Necessary and sufficient conditions for the finite-range well 1 + r to bind

In the continuum in three dimensions, H = −∇² − g v(r) (ħ = 1, mass ½), with v(r) = 1 + r for r < 1 and v = 0 beyond. For angular momenta ℓ = 0, 1, 3, 4, 6, 7 and 15, bound the coupling at which the first bound state appears.

Bounds and their coefficients are rounded outwards (lower bounds down, sufficient couplings up). The table of lower bounds and the errors come from the printed numbers.

With t = ln r and λ = ℓ + ½, a sector binds exactly when some w(t), which stands for √r times the radial function, has ∫(w′² + λ²w²) dt < g∫q w² dt, where q = r²v. Hölder's inequality and the sharp Sobolev inequality on the line then require g^p I(p) ≥ C(2λ)^(2p−1), with I(p) = ∫q^p dt and C = p^p Γ(p)²/((p − 1)^(p−1) Γ(2p)) (Glaser–Martin–Grosse–Thirring). p = 1 is Bargmann's condition.

I(1) = ∫₀¹ [r + r²] dr = 1/2 + 1/3 = 5/6 ≈ 0.833333, so g ≥ 12λ/5
I(5/4) ≈ 0.786573, so g ≥ 3.1244λ^(6/5)
I(3/2) ≈ 0.775287, so g ≥ 3.0260λ^(4/3)
I(2) = ∫₀¹ [r³ + 2r⁴ + r⁵] dr = 1/4 + 2/5 + 1/6 = 49/60 ≈ 0.816667, so g ≥ 2.5555λ^(3/2)
I(3) = ∫₀¹ [r⁵ + 3r⁶ + 3r⁷ + r⁸] dr = 1/6 + 3/7 + 3/8 + 1/9 = 545/504 ≈ 1.08135, so g ≥ 1.8812λ^(5/3)
I(4) = ∫₀¹ [r⁷ + 4r⁸ + 6r⁹ + 4r¹⁰ + r¹¹] dr = 1/8 + 4/9 + 3/5 + 4/11 + 1/12 = 6401/3960 ≈ 1.61641, so g ≥ 1.5217λ^(7/4)
I(6) = ∫₀¹ [r¹¹ + 6r¹² + 15r¹³ + 20r¹⁴ + 15r¹⁵ + 6r¹⁶ + r¹⁷] dr = 1/12 + 6/13 + 15/14 + 4/3 + 15/16 + 6/17 + 1/18 = 956929/222768 ≈ 4.29563, so g ≥ 1.1702λ^(11/6)
p → ∞ is Hardy's bound. q peaks at r = 1, and q ≤ 2 gives g ≥ λ²/2.

The resulting lower bounds on g are:
ℓ | p = 1 | 5/4 | 3/2 | 2 | 3 | 4 | 6 | ∞
0 | 1.20 | 1.359 | 1.20 | 0.903 | 0.592 | 0.452 | 0.328 | 0.125
1 | 3.60 | 5.08 | 5.19 | 4.69 | 3.69 | 3.09 | 2.46 | 1.12
3 | 8.40 | 14.0 | 16.0 | 16.7 | 15.1 | 13.6 | 11.6 | 6.12
4 | 10.8 | 18.9 | 22.4 | 24.3 | 23.0 | 21.1 | 18.4 | 10.1
6 | 15.6 | 29.5 | 36.7 | 42.3 | 42.5 | 40.2 | 36.1 | 21.1
7 | 18.0 | 35.0 | 44.4 | 52.4 | 54.0 | 51.7 | 47.0 | 28.1
15 | 37.2 | 83.7 | 116 | 155 | 181 | 184 | 178 | 120

Martin's s-wave condition is g² ∫v dr ∫r²v dr ≥ 1. Here ∫v dr = 1 + 1/2 = 3/2 = 1.5 and ∫r²v dr = 1/3 + 1/4 = 7/12 ≈ 0.583333, so g ≥ 1.06.

Any trial w gives a sufficient coupling, the left side's integral over the right's. Calogero's has a kink at r = R, and the Sobolev optimizers are smooth.
ℓ = 0: √min(r/R, R/r) with R = 0.78 gives 1/0.64576, or 1.55. √sech(ln(r/0.7)) gives (3π/8)/0.777672, or 1.515.
ℓ = 1: min(r/R, R/r)^(3/2) with R = 0.82 gives 3/0.45683, or 6.57. √sech(3 ln(r/0.77)) gives (9π/8)/0.620665, or 5.695.
ℓ = 3: min(r/R, R/r)^(7/2) with R = 0.86 gives 7/0.29615, or 23.7. sech(7 ln(r/0.81)/2) gives (28/3)/0.498253, or 18.74.
ℓ = 4: min(r/R, R/r)^(9/2) with R = 0.88 gives 9/0.25344, or 35.6. sech(9 ln(r/0.83)/2) gives 12/0.439076, or 27.34.
ℓ = 6: min(r/R, R/r)^(13/2) with R = 0.9 gives 13/0.19757, or 65.8. sech(13 ln(r/0.86)/2) gives (52/3)/0.355038, or 48.9.
ℓ = 7: min(r/R, R/r)^(15/2) with R = 0.91 gives 15/0.17813, or 84.3. sech²(15 ln(r/0.85)/4) gives 24/0.392648, or 61.2.
ℓ = 15: min(r/R, R/r)^(31/2) with R = 0.94 gives 31/0.10103, or 307. sech³(31 ln(r/0.89)/6) gives (1984/35)/0.277477, or 204.3.

A validated node count gives the true thresholds, and relative errors are measured from the middle of its interval. The table has them for the better upper bound and for the best finite p above. Its last columns share out the latter's loss, unless that is negligible, between the two inequalities, in the true state (uncertified).
ℓ | between | upper bound's error | p | its error | Hölder's share | Sobolev's
0 | 1.4466 and 1.4467 | 4.7% | 5/4 | 6.1% | 90% | 10%
1 | 5.6328 and 5.6329 | 1.1% | 3/2 | 7.9% | 89% | 11%
3 | 18.443 and 18.444 | 1.6% | 2 | 9.5% | 88% | 12%
4 | 26.883 and 26.884 | 1.7% | 2 | 9.6% | 86% | 14%
6 | 47.60 and 47.61 | 2.7% | 3 | 11% | 85% | 15%
7 | 59.82 and 59.83 | 2.3% | 3 | 9.7% | 86% | 14%
15 | 200.38 and 200.39 | 2.0% | 4 | 8.2% | 84% | 16%